Ising tree of six spins with a uniform cavity mode

With Pauli matrices X, Y, Z, and no cut-off on the quanta, whose energy is the unit,
H = h + a†a + gV(a + a†), g = 0.2,
h = 0.25(X₁ + X₂ + X₃ + X₄ + X₅ + X₆) + 0.25(Z₁Z₂ + Z₂Z₃ + Z₃Z₄ + Z₃Z₆ + Z₄Z₅),
V = Z₁ + Z₂ + Z₃ + Z₄ + Z₅ + Z₆.
Enclose the lowest energy E.

Bounds are rounded outwards (lower ones down, upper ones up). Gaps come from the printed numbers.

h has the lowest level −1.83073. With |A|² = A†A, dropping |a + gV|² leaves h − 0.04V² ≥ −1.967, where
V² = 6 + 2(Z₁Z₂ + Z₁Z₃ + Z₁Z₄ + Z₁Z₅ + Z₁Z₆ + Z₂Z₃ + Z₂Z₄ + Z₂Z₅ + Z₂Z₆ + Z₃Z₄ + Z₃Z₅ + Z₃Z₆ + Z₄Z₅ + Z₄Z₆ + Z₅Z₆).
The bound ignores the commutators
C = [h, V] = −0.5i(Y₁ + Y₂ + Y₃ + Y₄ + Y₅ + Y₆),
D = [V, C] = −X₁ − X₂ − X₃ − X₄ − X₅ − X₆,
C†C = 1.5 + 0.5(Y₁Y₂ + Y₁Y₃ + Y₁Y₄ + Y₁Y₅ + Y₁Y₆ + Y₂Y₃ + Y₂Y₄ + Y₂Y₅ + Y₂Y₆ + Y₃Y₄ + Y₃Y₅ + Y₃Y₆ + Y₄Y₅ + Y₄Y₆ + Y₅Y₆).

Eigenstates have ⟨[H, Va]⟩ = ⟨(C − V)a − gV²⟩ = 0. Adding cg times this and its adjoint turns the square into |a + g(1 − c)V − gcC|², and leaves h − g²[(1 + c²)V² − c(1 − c)D + c²C†C]. Its lowest level, a lower bound on E for any c, is at least −1.952 at c = 0.1, −1.947 at 0.15, −1.945 at 0.2, −1.945 at 0.25 and −1.948 at 0.3 (near the best of eleven values tried, 20 ms in all). For c = 0.2 the operator is
h − 0.0416V² + 0.0064D − 0.0016C†C = −0.252 + 0.2436(X₁ + X₂ + X₃ + X₄ + X₅ + X₆) − 0.0008(Y₁Y₂ + Y₁Y₃ + Y₁Y₄ + Y₁Y₅ + Y₁Y₆ + Y₂Y₃ + Y₂Y₄ + Y₂Y₅ + Y₂Y₆ + Y₃Y₄ + Y₃Y₅ + Y₃Y₆ + Y₄Y₅ + Y₄Y₆ + Y₅Y₆) + 0.1668(Z₁Z₂ + Z₂Z₃ + Z₃Z₄ + Z₃Z₆ + Z₄Z₅) − 0.0832(Z₁Z₃ + Z₁Z₄ + Z₁Z₅ + Z₁Z₆ + Z₂Z₄ + Z₂Z₅ + Z₂Z₆ + Z₃Z₅ + Z₄Z₆ + Z₅Z₆).

The adiabatic bound works with the coordinate q = (a + a†)/2 instead. The zero-point energy of an oscillator of frequency κ gives a†a ≥ (1 − κ²)q² − (1 − κ)/2, and what is left can be minimized at each q. The lowest level of h + 0.4qV is concave in q, so it lies above its chords, and its slope is at most 2.4 in size. At q = 0, ±0.2, …, ±1.4 it is at least −1.831, −1.854, −1.924, −2.045, −2.219, −2.439, −2.699, −2.992. With κ = 0.55 the worst piece is −1.831 − 0.115q + 0.6975q² − 0.225, at q ≈ 0.082, so E ≥ −2.061. A finer and wider grid gives −2.032 at κ = 0.6, and a coherent state at q = 0 gives E ≤ −1.830.

Ritz gives −1.893 with 1 quantum, −1.9051 with 2 and −1.907885 with 4. From below, E ≥ x if every 64×64 pivot Fₙ = h + n − x − (n + 1)g²VFₙ₊₁⁻¹V is positive, where a completed square shows Fₙ ≥ n/2 for large n. With that and Ritz at 17 quanta, E is in [−1.9079635, −1.9079634] (0.1 s). Relative to the shift from h's level (≈ 0.0772) the gaps are 76% (square), 48% (commutator) and 161% (adiabatic).

uncertified means | h | V² | D | C†C
lowest level at c = 0 | −1.79 | 4.53 | 5.04 | 1.59
at c = 0.2 | −1.78 | 4.57 | 5.00 | 1.57
Ritz state, with ⟨a†a⟩ ≈ 0.074 | −1.77 | 4.09 | 4.76 | 1.97

As g varies, with the lower bounds on the left:
g | square | commutator (c) | adiabatic (κ) | E | coherent state
0.05 | −1.838 | −1.837 (0.25) | −1.841 (0.98) | [−1.835, −1.834] | −1.830
0.1 | −1.859 | −1.853 (0.25) | −1.871 (0.92) | [−1.847, −1.846] | −1.830
0.15 | −1.899 | −1.886 (0.25) | −1.931 (0.8) | [−1.869, −1.868] | −1.830
0.2 | −1.967 | −1.945 (0.2) | −2.032 (0.6) | [−1.908, −1.907] | −1.830
0.3 | −2.485 | −2.474 (0.05) | −2.782 (0.1) | [−2.379, −2.378] | −2.304
0.4 | −4.674 | −4.673 (0.02) | −5.126 (0.05) | [−4.646, −4.645] | −4.635